Contact forces on a line: energy bounds for ABC with masses 1 : 2 : 2

Particles on a continuous line, at zero total momentum, have H = Σpᵢ²/2mᵢ − Σgᵢⱼ δ(xᵢ − xⱼ), with ħ = 1, masses m_A = 1, m_B = 2 and m_C = 2, and couplings g_AC = 3, g_BC = 3 and g_AB = 1, 2 or 5. Bound the bottom E of the spectrum of ABC, and test its stability.

Bounds given as decimals are rounded outwards (lower ones down, upper ones up), and decimal values of ε down. Percentages come from the printed numbers.

Pairs. If the kinetic energy is shared out as Σaᵢⱼpᵢⱼ², with pᵢⱼ conjugate to xᵢ − xⱼ, each attractive pair contributes at least −g²/4a. With μ the reduced mass, the naive a = 1/(4μ) drops the pairs' overall motion, and Hall and Post's a = (mᵢ + mⱼ)/(2μΣm) does not. Their optimized version also mixes spectators' momenta into each pᵢⱼ (particles are numbered alphabetically). Percentages are gaps to the best upper bound, relative to its size.
For g_AB = 1, the attractive pairs AB, AC and BC get a = (3/8, 3/8, 1/4) and E ≥ −2/3 − 6 − 9 = −47/3 (68%), or a = (9/20, 9/20, 2/5) and E ≥ −5/9 − 5 − 45/8 = −805/72 (20%). With p₁₂ = (p₁ − p₂)/2 − (3/16)p₃, p₁₃ = (p₁ − p₃)/2 − (2/7)p₂ and p₂₃ = (p₂ − p₃)/2 − (1/8)p₁, the shares can be a = (0.21114, 0.58657, 0.45244), rounded down, and E ≥ −9.993 (7.4%).
For g_AB = 2, the attractive pairs AB, AC and BC get a = (3/8, 3/8, 1/4) and E ≥ −8/3 − 6 − 9 = −53/3 (55%), or a = (9/20, 9/20, 2/5) and E ≥ −20/9 − 5 − 45/8 = −925/72 (13%). With p₁₂ = (p₁ − p₂)/2 − (2/13)p₃, p₁₃ = (p₁ − p₃)/2 − (5/24)p₂ and p₂₃ = (p₂ − p₃)/2 − (1/16)p₁, the shares can be a = (0.35991, 0.51710, 0.41288), rounded down, and E ≥ −12.58 (11%).
For g_AB = 5, the attractive pairs AB, AC and BC get a = (3/8, 3/8, 1/4) and E ≥ −50/3 − 6 − 9 = −95/3 (53%), or a = (9/20, 9/20, 2/5) and E ≥ −125/9 − 5 − 45/8 = −1765/72 (18%). With p₁₂ = (p₁ − p₂)/2 − (3/22)p₃, p₁₃ = (p₁ − p₃)/2 − (1/26)p₂ and p₂₃ = (p₂ − p₃)/2 + (1/10)p₁, the shares can be a = (0.5819, 0.3920, 0.3395), rounded down, and E ≥ −23.11 (12%).

Orderings. Cut space into the orderings of the particles, and split each contact's g into shares y and y′ for the two orderings that meet there. In one ordering, give the particles numbers u that step up by y from left to right. Completing the squares |∂ᵢΨ + 2mᵢuᵢΨ|², with Σmu shifted to 0, absorbs those shares and leaves the energy ε = −2[Σmu² − (Σmu)²/Σm], so E ≥ min ε. One choice is y = g/2. Another is Barta's, 2mᵢuᵢ = −∂ᵢ ln ψ for ψ = exp(−Σκᵢⱼ|xᵢ − xⱼ|) with κ = μg, and then ε is ψ's local energy. Mirror images are counted together.
For g_AB = 1, κ = 2/3 (AB), 2 (AC) and 3 (BC).
ordering | ε for y = g/2 | 2mu from ψ | its ε
ABC | −7 | −8/3, −7/3, 5 | −67/6
ACB | −63/5 | −8/3, −1, 11/3 | −43/6
BAC | −42/5 | −11/3, −4/3, 5 | −21/2
Halving is limited by ACB, where u = (0, 3/2, 3) and E ≥ −2[45/2 − 9²/5] = −63/5 (35%). Barta's choice is limited by ABC, and gives E ≥ −67/6 (20%).
For g_AB = 2, κ = 4/3 (AB), 2 (AC) and 3 (BC).
ordering | ε for y = g/2 | 2mu from ψ | its ε
ABC | −47/5 | −10/3, −5/3, 5 | −25/2
ACB | −63/5 | −10/3, −1, 13/3 | −21/2
BAC | −63/5 | −13/3, −2/3, 5 | −67/6
Halving is limited by ACB, where u = (0, 3/2, 3) and E ≥ −2[45/2 − 9²/5] = −63/5 (11%). Barta's choice is limited by ABC, and gives E ≥ −25/2 (9.9%).
For g_AB = 5, κ = 10/3 (AB), 2 (AC) and 3 (BC).
ordering | ε for y = g/2 | 2mu from ψ | its ε
ABC | −107/5 | −16/3, 1/3, 5 | −41/2
ACB | −63/5 | −16/3, −1, 19/3 | −49/2
BAC | −162/5 | −19/3, 4/3, 5 | −103/6
Halving is limited by BAC, where u = (0, 5/2, 4) and E ≥ −2[153/4 − (21/2)²/5] = −162/5 (56%). Barta's choice is limited by ACB, and gives E ≥ −49/2 (18%).

Best shares. Maximizing min ε, with y + y′ ≥ g at each contact, is a convex problem, whose solution is rounded here. The last column compares its multipliers with the orderings' probabilities in the best one-term trial state, each rounded so that they add up to 1. For g_AB = 1:
ordering | y | ε | probability
ABC | 0.713, 1.663 | −9.348 | 0.358 / 0.333
ACB | 1.23, 1.337 | −9.343 | 0.390 / 0.421
BAC | 0.287, 1.77 | −9.343 | 0.252 / 0.246
So E ≥ −9.348, and with six decimals in y, E ≥ −9.345 (0.43%, 0.06 s).
For g_AB = 2:
ordering | y | ε | probability
ABC | 1.194, 1.589 | −11.38 | 0.361 / 0.349
ACB | 1.445, 1.411 | −11.39 | 0.379 / 0.389
BAC | 0.806, 1.555 | −11.38 | 0.260 / 0.262
So E ≥ −11.39, and with six decimals in y, E ≥ −11.3775 (0.063%, 0.01 s).
For g_AB = 5:
ordering | y | ε | probability
ABC | 2.658, 1.288 | −20.77 | 0.377 / 0.379
ACB | 2.195, 1.712 | −20.76 | 0.335 / 0.313
BAC | 2.342, 0.805 | −20.76 | 0.288 / 0.308
So E ≥ −20.77, and with six decimals in y, E ≥ −20.758 (0.25%, 0.01 s).

Upper bounds. The state exp(−Σ c × gap between neighbours) is continuous if each rate c depends only on the two groups that the gap separates, and an ordering then has weight Π1/c, as does its mirror image.
For g_AB = 1, ψ has c = 8/3 (A|BC), 11/3 (B|AC) and 5 (C|AB), and the weighted mean of its ε gives E ≤ −9.245. Rates (2.8, 3.8, 4.8) give −9.280, and a sum of six such terms gives −9.305 (1.1 s).
For g_AB = 2, ψ has c = 10/3 (A|BC), 13/3 (B|AC) and 5 (C|AB), and the weighted mean of its ε gives E ≤ −11.35. Rates (3.3, 4.4, 4.9) give −11.3653, and a sum of six such terms gives −11.3703 (0.4 s).
For g_AB = 5, ψ has c = 16/3 (A|BC), 19/3 (B|AC) and 5 (C|AB), and the weighted mean of its ε gives E ≤ −619/30. Rates (5.2, 6.4, 5.3) give −20.677, and a sum of six such terms gives −20.707 (1.4 s).

Result. The same method bounds the fragments, whose energies are the break-up thresholds. For g_AB = 1, −9.345 ≤ E ≤ −9.305. The thresholds obey E(BC) ≥ −9/2, E(AC) ≥ −3 and E(AB) ≥ −1/3, so ABC is stable by at least 4.8. For g_AB = 2, −11.3775 ≤ E ≤ −11.3703. The thresholds obey E(BC) ≥ −9/2, E(AC) ≥ −3 and E(AB) ≥ −4/3, so ABC is stable by at least 6.8. For g_AB = 5, −20.758 ≤ E ≤ −20.707. The thresholds obey E(AB) ≥ −25/3, E(BC) ≥ −9/2 and E(AC) ≥ −3, so ABC is stable by at least 12.